Temple and Schur bounds for Cu₅ as a 5-site fragment of the face-centred cubic lattice

All 5 sites are Cu²⁺ (s = 1/2). H = Σ J Sᵢ·Sⱼ over 5 bonds (model values, cm⁻¹):
J = 22 on 1–4
J = 20 on 1–3, 2–4, 3–4, 4–5
Bound E(S), the lowest energy of total spin S, and find the ground state's spin.

Bounds are rounded outwards (lower ones down, upper ones up), and the squared elements w and the terms of Schur's sum are rounded up. Errors and differences come from the printed numbers.

With S(…) summing spins, H is H₀ = 20 S₁·S₃ + 20 S(1,2,3,5)·S₄ plus V = 2 S₁·S₄. If S(1,3), S(1,3,5) and S(1,2,3,5) have spins a, b and c, H₀ has Kambe's levels ε = 10 a(a+1) − 10 c(c+1) + 10 S(S+1) − 22.5. Also 2 S₁·S₄ ≥ −2×(1/2)×(1/2 + 1) = −1.5.

By Weyl, a sector's nth level is at least its nth ε − 1.5; ρ is this bound for n = 2. Its first Kambe state has ⟨H⟩ = η ≥ E, where each bond of V adds J × projection factors × the dot product of the groups it joins. V's squared elements w to other states follow from 6j symbols, and only nonzero ones are listed. Temple gives E ≥ η − Σw/(ρ − η) if η < ρ. The Schur complement gives E ≥ L if L < ρ and Σ w/(ε − 1.5 − L) ≤ η − L.

S = 1/2, 5 multiplets: (a, b, c) = (0, 1/2, 1) at ε = −35, (0, 1/2, 0) at −15, (1, 1/2, 1) at −15, (1, 3/2, 1) at −15, …
  η = −35 + 0 = −35, and ρ = −16.5.
  To (1, 1/2, 1) at −15: w = 2²×1/12 < 0.33334
  To (1, 3/2, 1) at −15: w = 2²×1/24 < 0.16667
  To (1, 1/2, 0) at 5: w = 2²×1/16 = 0.25
  Temple: E ≥ −35 − 0.75001/18.5 ≥ −35.0406.
  Schur: L = −35.03347 works, as 0.33334/18.53347 + 0.16667/18.53347 + 0.25/38.53347 ≤ 0.017986 + 0.008993 + 0.006488 = 0.033467 ≤ 0.03347.

S = 3/2, 4 multiplets: (a, b, c) = (1, 3/2, 2) at ε = −25, (0, 1/2, 1) at −5, (1, 1/2, 1) at 15, (1, 3/2, 1) at 15.
  η = −25 + 2×(1/4)×(−3/2) = −25.75, and ρ = −6.5.
  To (0, 1/2, 1) at −5: w = 2²×5/32 = 0.625
  To (1, 1/2, 1) at 15: w = 2²×5/96 < 0.2084
  To (1, 3/2, 1) at 15: w = 2²×5/192 < 0.1042
  Temple: E ≥ −25.75 − 0.9376/19.25 ≥ −25.7988.
  Schur: L = −25.7904 works, as 0.625/19.2904 + 0.2084/39.2904 + 0.1042/39.2904 ≤ 0.0324 + 0.00531 + 0.00266 = 0.04037 ≤ 0.0404.

Diagonalization certifies −35.03251 ≤ E(1/2) ≤ −35.03250. Errors from that upper end, relative to η − E ≈ −35 + 35.0325 = 0.0325, with Schur and Ritz keeping the lowest Kambe states exactly:
  Weyl: ≥ −36.5 (4515%)
  Temple: ≥ −35.0406 (25%)
  1 state: ≥ −35.03347 (3.0%), ≤ −35 (100%)
  4 states: ≥ −35.03278 (0.86%), ≤ −35.0256 (21%)

For other spins Weyl gives E(5/2) ≥ 23.5 from (1, 3/2, 2). So S = 1/2 is lowest, by between −25.7904 + 35.0325 = 9.2421 and −25.75 + 35.03251 = 9.28251 cm⁻¹.